Replacing the long-range repulsion in an acyclic C₁₀H₁₂ non-Kekulé diradical by a short-range lower bound

The molecule is C₁₀H₁₂, with the SMILES [CH2]C(=C)C=C(C=C)C([CH2])=C. Its 10 carbons, numbered in that order, have one π orbital each, and the nine bonds are 1–2–3, 4–5–6–7, 8–9, 2–4, 5–8 and 8–10. The Hamiltonian is H = −t Σ hᵢⱼ + U Σ nᵢ↑nᵢ↓ + Σ Vᵢⱼ(nᵢ − 1)(nⱼ − 1), where hᵢⱼ = Σσ (c†ᵢσ cⱼσ + h.c.) hops along a bond. Here t = 2.4 eV and U = 8 eV. The geometry is idealized as flat, with bonds of 1.4 Å and 120° angles; 1–2–4–5, 2–4–5–8, 4–5–6–7 and 4–5–8–9 are trans. The last sum has each pair of atoms once. At r Å apart, Vᵢⱼ is the screened form U/(2√(1 + 0.6117r²)) rounded to 0.01 eV, which at the shortest distances gives 2.70 eV at 1.40 Å, 1.87 eV at 2.42 Å and 1.66 eV at 2.80 Å.

E₀ is the lowest energy of this finite Pariser–Parr–Pople model with 10 π electrons. How much of the repulsion can a short-range model keep, while staying below it as an operator?

Bounds are rounded outwards (lower ones down, upper ones up), and the uniform repulsion W is rounded down. Errors come from the printed numbers.

Up to one-body terms the repulsion is ½Σᵢⱼ Vᵢⱼnᵢnⱼ, with Vᵢᵢ = U. Some of its rows are:
atom 1: 8.00, 2.70, 1.87, 1.87, 1.31, 1.16, 0.89, 1.02, 0.82, 0.98
atom 2: 2.70, 8.00, 2.70, 2.70, 1.87, 1.66, 1.16, 1.31, 1.02, 1.16
atom 3: 1.87, 2.70, 8.00, 1.87, 1.66, 1.87, 1.31, 1.16, 0.98, 0.98
atom 4: 1.87, 2.70, 1.87, 8.00, 2.70, 1.87, 1.31, 1.87, 1.31, 1.66
atom 5: 1.31, 1.87, 1.66, 2.70, 8.00, 2.70, 1.87, 2.70, 1.87, 1.87
atom 6: 1.16, 1.66, 1.87, 1.87, 2.70, 8.00, 2.70, 1.87, 1.66, 1.31
atom 7: 0.89, 1.16, 1.31, 1.31, 1.87, 2.70, 8.00, 1.66, 1.87, 1.16
atom 8: 1.02, 1.31, 1.16, 1.87, 2.70, 1.87, 1.66, 8.00, 2.70, 2.70

Put xᵢ = nᵢ − 1, so that Σxᵢ = 0; all eigenvalues below are on such neutral vectors. If V − W is positive semidefinite on them, dropping ½x·(V − W)x can only lower the energy. This is Onsager's argument, and it leaves the repulsion W and a one-body potential. The simpler model's ground state, tried in the full H, also gives an upper bound. A uniform on-site W can be as large as V's least eigenvalue, 4.636 eV, whose charge pattern is (0.08, −0.29, 0.08, 0.38, −0.61, 0.30, −0.10, 0.48, −0.14, −0.19). With W = 4.63 eV, the dropped term's mean in H's numerical ground state is spread over V's eigenvectors as follows.

eigenvalue v | ⟨x²⟩ along it | ½(v − 4.63)⟨x²⟩
4.636 | 0.5479 | 0.002
4.830 | 0.4699 | 0.047
4.973 | 0.4837 | 0.083
5.441 | 0.4113 | 0.167
5.904 | 0.2092 | 0.133
6.048 | 0.2110 | 0.150
6.756 | 0.1963 | 0.209
7.897 | 0.0840 | 0.137
10.061 | 0.0539 | 0.146

A small semidefinite program then chooses, for each of three ranges, a W that is positive semidefinite on neutral vectors and makes that mean nearly least, and V − W ⪰ 0 is checked exactly after rounding. The table has each entry where some W isn't 0.

atom or pair | V | W on-site | W up to one bond | W up to two bonds
1 | 8.00 | 6.05 | 5.87 | 7.43
2 | 8.00 | 4.09 | 5.90 | 6.63
3 | 8.00 | 5.79 | 5.77 | 6.31
4 | 8.00 | 4.98 | 5.51 | 6.10
5 | 8.00 | 4.49 | 5.23 | 5.86
6 | 8.00 | 4.58 | 5.23 | 5.72
7 | 8.00 | 5.32 | 5.92 | 5.89
8 | 8.00 | 4.28 | 5.67 | 6.08
9 | 8.00 | 5.52 | 5.44 | 6.14
10 | 8.00 | 5.46 | 6.12 | 6.30
1–2 | 2.70 | 0 | 0.80 | 1.87
2–3 | 2.70 | 0 | 0.70 | 1.28
2–4 | 2.70 | 0 | 0.58 | 1.15
4–5 | 2.70 | 0 | 0.36 | 0.73
5–6 | 2.70 | 0 | 0.29 | 0.70
5–8 | 2.70 | 0 | 0.42 | 0.79
6–7 | 2.70 | 0 | 0.53 | 0.73
8–9 | 2.70 | 0 | 0.57 | 0.94
8–10 | 2.70 | 0 | 0.69 | 1.04
1–3 | 1.87 | 0 | 0 | 0.99
1–4 | 1.87 | 0 | 0 | 0.70
2–5 | 1.87 | 0 | 0 | 0.20
3–4 | 1.87 | 0 | 0 | 0.35
4–6 | 1.87 | 0 | 0 | 0.14
4–8 | 1.87 | 0 | 0 | 0.21
5–7 | 1.87 | 0 | 0 | 0.14
5–9 | 1.87 | 0 | 0 | 0.18
5–10 | 1.87 | 0 | 0 | 0.10
6–8 | 1.87 | 0 | 0 | 0.19
9–10 | 1.87 | 0 | 0 | 0.53

Each interacting model's energy is certified by Barta's inequality in Lieb's cone of spin-reflection-positive states, in about 0.5 s. The best determinant found, which breaks spin symmetry with |n↑ − n↓| up to 0.77, gives −15.080 eV, which is 1.458 eV above the last row's upper bound. Errors are measured from that bound, as shares of this correlation energy.

W | largest eigenvalue of V − W | dropped term's mean in H's state | Σ⟨nᵢ↑nᵢ↓⟩ in the simpler model | E₀ ≥ | E₀ ≤ | lower bound's error
none (Hartree) | 10.06 | 7.248 | degenerate | −26.238 | – | 665%
uniform on-site | 5.43 | 1.074 | 1.47 | −17.695 | −16.446 | 79%
on-site | 5.04 | 0.721 | 1.41 | −17.305 | −16.488 | 53%
up to one bond | 3.35 | 0.384 | 1.38 | −16.938 | −16.522 | 27%
up to two bonds | 1.46 | 0.220 | 1.36 | −16.765 | −16.532 | 16%
all of V | 0.00 | 0.000 | 1.33 | −16.539 | −16.538 | –

Cutting V off in the fluctuations x, while keeping the one-body potential, isn't safe. Taking U alone or U and the bonds' Vᵢⱼ as W leaves least eigenvalues of −3.36 and −4.00 eV in V − W, and gives energies of about −13.541 and −16.352 eV, both above E₀.